The low levels of Li₄H₃¹⁴⁺ as a piece of the diamond lattice

Nuclei 1–7, of charges 3, 3, 1, 1, 1, 3, 3, are fixed at (0,0,1), (1,1,2), (1,3,0), (2,2,1), (3,1,0), (3,3,2) and (4,4,1), in units of 0.8/√3. An electron in ℝ³, at distances r₁, …, r₇ from them, has H = −½Δ − 3/r₁ − 3/r₂ − 1/r₃ − 1/r₄ − 1/r₅ − 3/r₆ − 3/r₇ in atomic units. Which levels lie below −9.245, and in what order?

Bounds are rounded outwards (lower ones down, upper ones up). Gaps come from the printed bounds.

The point group C₂v makes the sites within {1,7}, {2,6} and {3,5} equivalent. Its 4 symmetry sectors are named here by a function that belongs to each, about the centroid, (s) being the invariant one. The second level of (s) is called 2(s). One s orbital on each of the 7 sites spans 4×(s), 2×(x+y) and (x−y), and the 21 p orbitals span 7×(s), 6×(x+y), 5×(x−y) and 3×(x²−y²).

The table gives the distances Rᵢⱼ and, from their unrounded values, the potential of the other charges Zⱼ and ⟨H⟩ (rounded up) in each nucleus's own 1s orbital.
site | to 1 | to 2 | to 3 | to 4 | to 5 | to 6 | to 7 | Σ Zⱼ/Rᵢⱼ | 1s energy
1 | 0 | 0.8 | 1.53 | 1.31 | 1.53 | 2.01 | 2.61 | 8.46 | −12.8
2 | 0.8 | 0 | 1.31 | 0.8 | 1.31 | 1.31 | 2.01 | 10.3 | −14.6
3 | 1.53 | 1.31 | 0 | 0.8 | 1.31 | 1.31 | 1.53 | 10.5 | −9.20
4 | 1.31 | 0.8 | 0.8 | 0 | 0.8 | 0.8 | 1.31 | 14.6 | −10.6

By Birman–Schwinger, the levels below −(4.3)²/2 are as many as the eigenvalues above 4.3 of Σ ZᵢPᵢₙ/n, where Zᵢ is site i's charge and Pᵢₙ projects on its shell n of Sturmians (hydrogen orbitals with exponent 4.3) in the inner product of −½Δ + 9.245. Past shell N, replacing 1/n by 0 can only lower that count, and by 1/(N+1) only raise it. The larger count is finite once 15/(N+1) < 4.3, from N = 3 on. Interval arithmetic gives these numbers of levels in each sector, and of states in all:
N | (s) | (x+y) | (x−y) | others | states | time
2 | ≥1 | ≥0 | ≥0 | ≥0 | ≥1 | 9 ms
3 | 1–9 | 1–7 | 0–3 | 0–2 | 2–21 | 30 ms
4 | 1–5 | 1–3 | 0–1 | 0–1 | 2–10 | 40 ms
6 | 3 | 2 | 1 | 0 | 6 | 90 ms
So exactly 6 states, not counting spin, lie below −9.245.

Moving the exponent from 4.3 until a count changes encloses each level E.
level | N=4 (0.2 s) | N=8 (0.6 s) | N=11 (3.7 s) | functions | last gap/(−E)
1(s) | [−17.2, −13.2] | [−15.72, −15.30] | [−15.63, −15.48] | 1019 | 1%
2(s) | [−15.3, −9.0] | [−12.59, −11.69] | [−12.38, −12.06] | 1019 | 3%
3(s) | [−12.3, −8.7] | [−11.25, −10.92] | [−11.18, −11.06] | 1019 | 1%
1(x+y) | [−16.9, −11.3] | [−15.01, −14.38] | [−14.89, −14.66] | 917 | 2%
2(x+y) | [−15, −7] | [−11.8, −10.4] | [−11.49, −11.00] | 917 | 4%
1(x−y) | [−10.6, −8.3] | [−10.178, −10.116] | [−10.169, −10.154] | 851 | 0.1%
Of 11 pairs of levels in different sectors, these columns order 2, 9 and 10. N = 11 proves 1(s) < 1(x+y) < 2(s) < (2(x+y), 3(s), overlapping) < 1(x−y).

The counts are also what Lehmann's method needs. If (H−λ)(H+9.245) is negative on the span of m independent trial functions of a sector, the top m of its counted levels lie above λ. With Ritz's upper bounds, even-tempered s, p, d and f Gaussians of that symmetry give
1(s) in [−15.575150, −15.575059], 2(s) in [−12.26084, −12.26065] and 3(s) in [−11.13931, −11.13905] (396 functions, 53 s);
1(x+y) in [−14.80295, −14.80281] and 2(x+y) in [−11.31324, −11.31301] (291 functions, 36 s).
Taking the better of each pair of bounds, 1(s) < 1(x+y) < 2(s) < 2(x+y) < 3(s) < 1(x−y).

The first excitation, to 1(x+y), costs between 0.772 and 0.773.

With all lengths times 2, N = 11 gives 1(s) in [−10.06, −9.30], 1(x+y) in [−10.03, −9.23], 2(s) in [−9.30, −7.88], 2(x+y) in [−9.29, −7.83], 3(s) in [−7.34, −7.16] and 1(x−y) in [−6.213, −6.166]. These enclosures don't show that any pair changes order.